N–H stretches of O-methylhydroxylamine with 2 quanta

In O-methylhydroxylamine (SMILES CON), with the dihedral C–O–N–(lone pair) near 0°, take 2 N–H bonds that share their N atom, namely those of the NH₂ group, and no other motion. With Δrᵢ a bond's extension and Morse parameters a = 2.2 Å⁻¹, let xᵢ = aᵢΔrᵢ ∈ ℝ, pᵢ = −i∂/∂xᵢ and yᵢ = 1 − exp(−xᵢ). Masses, angles and B3LYP/def2-SVP force constants, rounded, give in cm⁻¹

H = 86.8(p₁² + p₂²) − 2.97p₁p₂ + 34700(y₁² + y₂²) − 90y₁y₂.

With eigenvalues E₀ ≤ E₁ ≤ … counted by multiplicity, enclose the cluster E₃ to E₅, in which the bonds share 2 quanta. All claims are about this model, not about experiment.

Bounds, including derived ones and the highest Ritz value, are rounded outwards (lower ones down, upper ones up), and the fraction paid for each cross term is rounded up. Percentages come from the printed numbers.

Uncoupled, the Morse levels are 3471.000(v + ½) − 86.8(v + ½)². In products of those states the cluster's diagonal energies are 9848.5 for |20⟩, |02⟩; 10021.9 for |11⟩. Moving one quantum gives elements such as ⟨20|H|11⟩ = −40.1; for harmonic bonds 1 and 2 with a single quantum it would be −1.485·19.99 − 45/19.99 = −31.9, where 19.99 is √(34700/86.8). The eigenvalues of this block are the usual local-mode estimate, and are not bounds.

To count levels, pay for each cross term out of its two squares (2|ab| ≤ a² + b²). That leaves 0.982 of the pᵢ² terms and 0.998 of the yᵢ² terms, so H is at least a sum of Morse oscillators with levels 3436.178(v + ½) − 85.2376(v + ½)². It gives E₃ ≥ 9754.4, which is 75.6 too low. But it has just 6 states with at most 2 quanta, and the lowest of the others, |03⟩, proves E₆ ≥ 12679.2.

That is 2640 above the highest Ritz value in those 6 products, 10038.77, so Temple's inequality, with that Ritz vector's variance, gives E₅ ≥ 10037.76. For the other levels it would divide by spacings inside the cluster. Lehmann's method needs only the outer gap: if (H − λ)(H − 12679.2) is negative on a j-dimensional space, then E_(6−j) > λ. The table gives the distance between Lehmann's and Ritz's bounds before rounding, for three levels and for the widest in the cluster, which is also given relative to the cluster's spread of 208.

quanta in the basis | functions | E₀ | E₃ | E₅ | widest | widest/spread | time
≤ 2 | 6 | 0.0077 | 0.70 | 1.0 | 1.0 | 0.48% | 20 ms
≤ 4 | 15 | 8.2×10⁻⁵ | 0.14 | 0.10 | 0.14 | 0.067% | 30 ms
≤ 6 | 28 | 1.8×10⁻⁶ | 0.0037 | 0.0020 | 0.0037 | 0.0018% | 30 ms
≤ 8 | 45 | 1.3×10⁻⁷ | 0.00013 | 7.2×10⁻⁵ | 0.00013 | 6.3×10⁻⁵% | 40 ms

The best enclosures are 3427.43863 ≤ E₀ ≤ 3427.43864 and the following. The last column is the Ritz state's weight on products with all quanta in one bond, uncertified.

level | enclosure | block's eigenvalue | which is | weight
E₃ | [9829.97551, 9829.97565] | 9830.264 | too high | 0.92
E₄ | [9849.64506, 9849.64517] | 9849.990 | too high | 1.00
E₅ | [10038.3140, 10038.3142] | 10038.676 | too high | 0.08

The same calculation encloses the lower clusters. The lowest 2 levels of a cluster span [59.108, 59.109] with 1 quantum and [19.669, 19.670] with 2. So for these N–H bonds the span provably shrinks from 1 to 2 quanta.

Gaps and ratios use the printed bounds unless stated. Intermediate decimals and uncertified values are each rounded from full precision.